Casimir bounds for a Heisenberg magnet on the infinite cubic lattice with pendant sites

Site i has spin sᵢ and spin vector Sᵢ (ħ = 1), for which its name also stands. Letters name the sites of a cell, subscripts give the cell's coordinates, and H is the sum of h over all translations. Enclose the ground-state energy per cell, e₀, for
  (a) h = a₀₀₀·a₁₀₀ + a₀₀₀·a₀₁₀ + a₀₀₀·a₀₀₁ + 2a₀₀₀·b₀₀₀, with all spins 3/2
  (b) h = 2a₀₀₀·a₁₀₀ + 2a₀₀₀·a₀₁₀ + 2a₀₀₀·a₀₀₁ − a₀₀₀·b₀₀₀, with all spins 3/2
  (c) h = 3a₀₀₀·a₁₀₀ + 3a₀₀₀·a₀₁₀ + 3a₀₀₀·a₀₀₁ + a₀₀₀·b₀₀₀, with all spins 1

(a) Giving each term its own lowest eigenvalue, e₀ ≥ −75/4. Larger blocks can do better, and the addition of angular momenta solves some of them. Translates of a term count as the same term.

If the spins of two groups of sites add up to p ≥ q, the scalar product of their spin vectors is at least −q(p + 1). Allowing stars (a site with some of its neighbours), write h as the sum of the left sides in
  (3/2)a₀₀₀·b₀₀₀ ≥ −(3/2)·(3/2)·(5/2) = −45/8
  (1/2)a₁₁₁·(a₁₁₀ + a₁₀₁ + a₀₁₁ + b₁₁₁ + a₂₁₁ + a₁₂₁ + a₁₁₂) ≥ −(1/2)·(3/2)·(23/2) = −69/8
The shared terms add up: 3/2 + 1/2 = 2 for a₀₀₀·b₀₀₀; (1/2)·2 = 1 for a₀₀₀·a₀₀₁, a₀₀₀·a₀₁₀, a₀₀₀·a₁₀₀. So e₀ ≥ −57/4 = −14.25. Allowing bipartite blocks (two groups with every bond between them) gains nothing.

For an upper bound, take the state, repeated under the translations (x, y, z) with x + y + z even, with
  a₀₀₀ᶻ = b₁₀₀ᶻ = −3/2, a₁₀₀ᶻ = b₀₀₀ᶻ = 3/2
A bond between separate factors of the state gives ⟨Sᵢᶻ⟩⟨Sⱼᶻ⟩. Two cells give e₀ ≤ [(−3/2)·(3/2) + (−3/2)·(3/2) + (−3/2)·(3/2) + 2·(−3/2)·(3/2) + (3/2)·(−3/2) + (3/2)·(−3/2) + (3/2)·(−3/2) + 2·(3/2)·(−3/2)]/2 = −45/4 = −11.25.

Hence −14.25 ≤ e₀ ≤ −11.25, a gap of 27% of the trial energy's depth below the spectrum's mean (at 0).

(b) Term by term, e₀ ≥ −99/4.

Allowing stars, write h as the sum of the left sides in
  −a₀₀₀·b₀₀₀ ≥ −9/4
  a₁₁₁·(a₁₁₀ + a₁₀₁ + a₀₁₁ + a₂₁₁ + a₁₂₁ + a₁₁₂) ≥ −(3/2)·10 = −15
Here 1·2 = 2 for a₀₀₀·a₀₀₁, a₀₀₀·a₀₁₀, a₀₀₀·a₁₀₀. So e₀ ≥ −69/4 = −17.25. Allowing bipartite blocks gains nothing.

For an upper bound, take the state, repeated under the translations (x, y, z) with x + y + z even, with
  a₀₀₀ᶻ = b₀₀₀ᶻ = −3/2, a₁₀₀ᶻ = b₁₀₀ᶻ = 3/2
Two cells give e₀ ≤ [2·(−3/2)·(3/2) + 2·(−3/2)·(3/2) + 2·(−3/2)·(3/2) − (−3/2)·(−3/2) + 2·(3/2)·(−3/2) + 2·(3/2)·(−3/2) + 2·(3/2)·(−3/2) − (3/2)·(3/2)]/2 = −63/4 = −15.75.

Hence −17.25 ≤ e₀ ≤ −15.75, a gap of 9.5% of the trial energy's depth below the spectrum's mean (at 0).

(c) Term by term, e₀ ≥ −20.

Allowing stars, write h as the sum of the left sides in
  (1/2)a₁₁₁·(a₁₁₀ + a₁₀₁ + a₀₁₁ + a₂₁₁ + a₁₂₁ + a₁₁₂) ≥ −(1/2)·1·7 = −7/2
  a₁₁₁·(a₁₁₀ + a₁₀₁ + a₀₁₁ + b₁₁₁ + a₂₁₁ + a₁₂₁ + a₁₁₂) ≥ −1·8 = −8
Here (1/2)·2 + 1·2 = 3 for a₀₀₀·a₀₀₁, a₀₀₀·a₀₁₀, a₀₀₀·a₁₀₀. So e₀ ≥ −23/2 = −11.5. Allowing bipartite blocks gains nothing.

For an upper bound, take the state, repeated under the translations (x, y, z) with x + y + z even, with
  a₀₀₀ᶻ = b₁₀₀ᶻ = 1, a₁₀₀ᶻ = b₀₀₀ᶻ = −1
Two cells give e₀ ≤ [3·(−1) + 3·(−1) + 3·(−1) − 1 + 3·(−1) + 3·(−1) + 3·(−1) − 1]/2 = −10.

Hence −11.5 ≤ e₀ ≤ −10, a gap of 15% of the trial energy's depth below the spectrum's mean (at 0).